Ground-state positivity for the XY model in a field on a single bond

Each site has a spin ½ with Pauli matrices X, Y, Z, and a string is a product of these. Without a trial state, bound ⟨O⟩ from below in every ground state, for
  (a) H = 2X₁X₂ − Y₁Y₂ − 5Z₁ − 5Z₂
    O = Z₂
  (b) H = X₁X₂ + 3Y₁Y₂ − 4Z₁ − 4Z₂
    O = −Y₁Y₂
  (c) H = 3X₁X₂ + Y₁Y₂ − 4Z₁ − Z₂
    O = Z₂

Lower bounds are rounded down. Percentages come from the rounded numbers as printed.

(a) No operator A can lower a ground state's energy E₀, so ⟨A†[H, A]⟩ = ⟨A†(H − E₀)A⟩ ≥ 0. Write Re for the Hermitian part. A commutator with H has mean 0 in any eigenstate. Take
  A₁ = 5X₂ + 5iY₂ − 2iY₁Z₂
    [H, A₁] = 10iY₁Z₂ − 54X₂ − 50iY₂
    Re(A₁†[H, A₁]) = −540 + 158Y₁Y₂ + 520Z₂
  A₂ = 3Y₂ − 3iX₂ − iX₁Z₂
    [H, A₂] = 12iX₁Z₂ − 34Y₂ − 4Y₁Z₂ + 30iX₂
    Re(A₂†[H, A₂]) = −204 − 70X₁X₂ − 12Y₁Y₂ + 4Z₁ + 192Z₂
  i[H, X₁Y₂]/2 = −2Z₂ − Z₁ + 5Y₁Y₂ − 5X₁X₂, whose mean is 0
  i[H, Y₁X₂]/2 = −2Z₁ − Z₂ − 5X₁X₂ + 5Y₁Y₂, whose mean is 0
Let W = Re(A₁†[H, A₁]) + 2Re(A₂†[H, A₂]) − 29(i[H, X₁Y₂]/2) + 2(i[H, Y₁X₂]/2), and compare it with O term by term:
operator | coefficient in W | in 960·O
Z₂ | 520 + 2·192 − 29·(−2) + 2·(−1) = 960 | 960
Y₁Y₂ | 158 + 2·(−12) − 29·5 + 2·5 = −1 | 0
X₁X₂ | 2·(−70) − 29·(−5) + 2·(−5) = −5 | 0
Z₁ | 2·4 − 29·(−1) + 2·(−2) = 33 | 0
1 | −540 + 2·(−204) = −948 | 0
So 960·O = W + 948 + Y₁Y₂ + 5X₁X₂ − 33Z₁. As ⟨W⟩ ≥ 0 and no string's mean exceeds 1 in size, ⟨O⟩ ≥ (948 − 1 − 5 − 33)/960 = 303/320 ≥ 0.9468.

Numerically (uncertified) the mean is 0.958, of which the bound proves 99%.

(b) Take
  A₁ = 3Z₁ − iX₁Y₂
    [H, A₁] = −6iY₁X₂ + 2Z₂ + 18iX₁Y₂ − 6Z₁ − 8Y₁Y₂ + 8X₁X₂
    Re(A₁†[H, A₁]) = −36 − 20X₁X₂ + 12Z₁Z₂ − 60Y₁Y₂ + 8Z₁ + 8Z₂
  i[H, X₁Y₂]/2 = −Z₂ + 3Z₁ + 4Y₁Y₂ − 4X₁X₂, whose mean is 0
  i[H, Y₁X₂]/2 = −Z₁ + 3Z₂ − 4X₁X₂ + 4Y₁Y₂, whose mean is 0
Let W = Re(A₁†[H, A₁]) − 3(i[H, X₁Y₂]/2) − 2(i[H, Y₁X₂]/2):
operator | in W | in 80·O
Y₁Y₂ | −60 − 3·4 − 2·4 = −80 | −80
X₁X₂ | −20 − 3·(−4) − 2·(−4) = 0 | 0
Z₁Z₂ | 12 | 0
Z₁ | 8 − 3·3 − 2·(−1) = 1 | 0
Z₂ | 8 − 3·(−1) − 2·3 = 5 | 0
1 | −36 | 0
So 80·O = W + 36 − 12Z₁Z₂ − Z₁ − 5Z₂. Thus ⟨O⟩ ≥ (36 − 12 − 1 − 5)/80 = 0.225.

Numerically the mean is 0.243, of which the bound proves 93%.

(c) Squares have nonnegative means in any state. Take
  A₁ = 9X₂ + 8iY₂ − 3iY₁Z₂
    [H, A₁] = −24X₁Z₂ − 18iY₁Z₂ − 10X₂ − 18iY₂
    Re(A₁†[H, A₁]) = −180 − 192X₁X₂ − 132Y₁Y₂ − 72Z₁ + 242Z₂
  A₂ = 3 + 8X₁X₂ + 7iY₁X₂
    A₂†A₂ = 122 + 48X₁X₂ − 112Z₁
  i[H, X₁Y₂]/2 = −3Z₂ + Z₁ + 4Y₁Y₂ − X₁X₂, whose mean is 0
  i[H, Y₁X₂]/2 = −3Z₁ + Z₂ − 4X₁X₂ + Y₁Y₂, whose mean is 0
Let W = 6Re(A₁†[H, A₁]) + 6A₂†A₂ + 269(i[H, X₁Y₂]/2) − 283(i[H, Y₁X₂]/2):
operator | in W | in 362·O
Z₂ | 6·242 + 269·(−3) − 283 = 362 | 362
X₁X₂ | 6·(−192) + 6·48 + 269·(−1) − 283·(−4) = −1 | 0
Y₁Y₂ | 6·(−132) + 269·4 − 283 = 1 | 0
Z₁ | 6·(−72) + 6·(−112) + 269 − 283·(−3) = 14 | 0
1 | 6·(−180) + 6·122 = −348 | 0
So 362·O = W + 348 + X₁X₂ − Y₁Y₂ − 14Z₁. Thus ⟨O⟩ ≥ (348 − 1 − 1 − 14)/362 = 166/181 ≥ 0.9171.

Numerically the mean is 0.928, of which the bound proves 99%.